Bose–Hubbard model on the body-centred cubic lattice at filling 1/3

Each site of the infinite body-centred cubic lattice holds any number of bosons, n = b†b. A site has 8 neighbours.
H = −Σ_⟨ij⟩ K_ij + Σ u_i, with K_ij = b_i†b_j + h.c. and u = 10n(n − 1).
Bound e, the lowest energy per site at mean density ⟨n⟩ = 1/3.

Bounds and percentage ranges are rounded outwards (lower ends down, upper ends up). Gaps and other percentages come from the printed numbers.

Anderson's bound writes H as a sum of overlapping cluster Hamiltonians h, each at least its lowest level. A chemical potential handles the density: replacing u by v = u + 8n shifts e by 8/3. Each h conserves N = Σ n, so small N can be diagonalized (levels at or near the minimum are rounded down, to certified floors). For the tail of large N, h is bounded by a sum of one-site floors, since ±K_ij ≤ n_i + n_j.
A bond has h = −K₁₂ + (1/8)(v₁ + v₂). On |1, 1⟩, |2, 0⟩ (symmetrized) it is [2, −2; −2, 9/2]. For N = 0…2 the lowest levels are 0, −0.0001, 0.892. For whole n the floor is 1.25n² − 1.25n ≥ 0 on each end, so h ≥ 0 for all N. So e ≥ −8/3 + 4 × (−0.0001) ≥ −2.668.

For the star of bonds around a site, let h be 0.53u + 2.73n at the centre, plus the mean of 0.47u + 2.82n − 4K over its 8 neighbours. For N = 0…6 the lowest levels are 0, −0.306, −0.438, −0.4478, −0.355, −0.165, 0.122, and none is below 0.518 from there to N = 11. For whole n the floor is 5.3n² − 6.57n ≥ n − 2.27 on the centre and 0.5875n² − 0.735n ≥ n − 1.1475 on each of 8 tips, so h ≥ N − 11.45, which is at least 0.55 from N = 12 on. The stars add up to H with u replaced by u + 5.55n, so e ≥ −1.85 − 0.4478 ≥ −2.298.

Trial states bound e from above. The best Gutzwiller product of one-site states that was found has probabilities P(0), P(1), … ≈ 0.679, 0.309, 0.012, <0.001, … with |⟨b⟩| = 0.55. From its unrounded amplitudes, on-site energy 0.2425 and hopping −2.382 give e ≤ −2.139. Products of clusters of 2 sites, holding 1/8 of the bonds, give −2.142. Those of 4 sites, holding 1/4 of the bonds, give −2.145.

In the table, a cluster's bonds first have equal weights within a class, each with its share of its ends. Then each u, n and bond gets its own weight. The chemical potential is optimized for every entry. Sectors up to the listed N are certified one by one, on symmetric states, which hold the lowest level by Perron–Frobenius. Gaps from the reweighted bounds to −2.145 are relative to T = 2.38, the size of the hopping energy in the cluster product.
clusters | sites | N ≤ | states in the largest sector | e ≥ (equal) | e ≥ (reweighted) | gap | seconds
bonds | 2 | 24 | 13 | −2.667 | −2.667 | 22% | 0.1
4-rings | 4, 4 | 5 | 10 | −2.450 | −2.450 | 13% | 0.1
stars | 9 | 10 | 136 | −2.299 | −2.298 | 6.4% | 0.3

For the stars, leaving the weights of n or of u unoptimized gives −2.298 or −2.299. With all weights free, also making equivalent sites agree on every P(n) up to n = 4 adds nothing visible. At the reweighted optimum (−2.298) the 9-site cluster has N = 3, and P(n) ≈ 0.675, 0.316, 0.009, <0.001, … on a site of degree 8, against 0.678, 0.310, 0.012, <0.001, … in the cluster product. Thus −2.298 ≤ e ≤ −2.145, and the Gutzwiller bound is too high by 0.25% to 6.7% of T.

With the hopping scaled by s, using reweighted stars:
s | e ≥ | Gutzwiller e ≤ | its largest |⟨b⟩|
1/4 | −0.527 | −0.472 | 0.50
1/2 | −1.094 | −0.994 | 0.52
3/4 | −1.687 | −1.554 | 0.54
5/4 | −2.922 | −2.743 | 0.55
3/2 | −3.555 | −3.359 | 0.56
2 | −4.838 | −4.617 | 0.56
As e is concave in s, the true hopping energy at s = 1 is at least (−4.838 + 2.145)/1 = −2.693 and at most (−2.145 + 0.527)/0.75 < −2.157.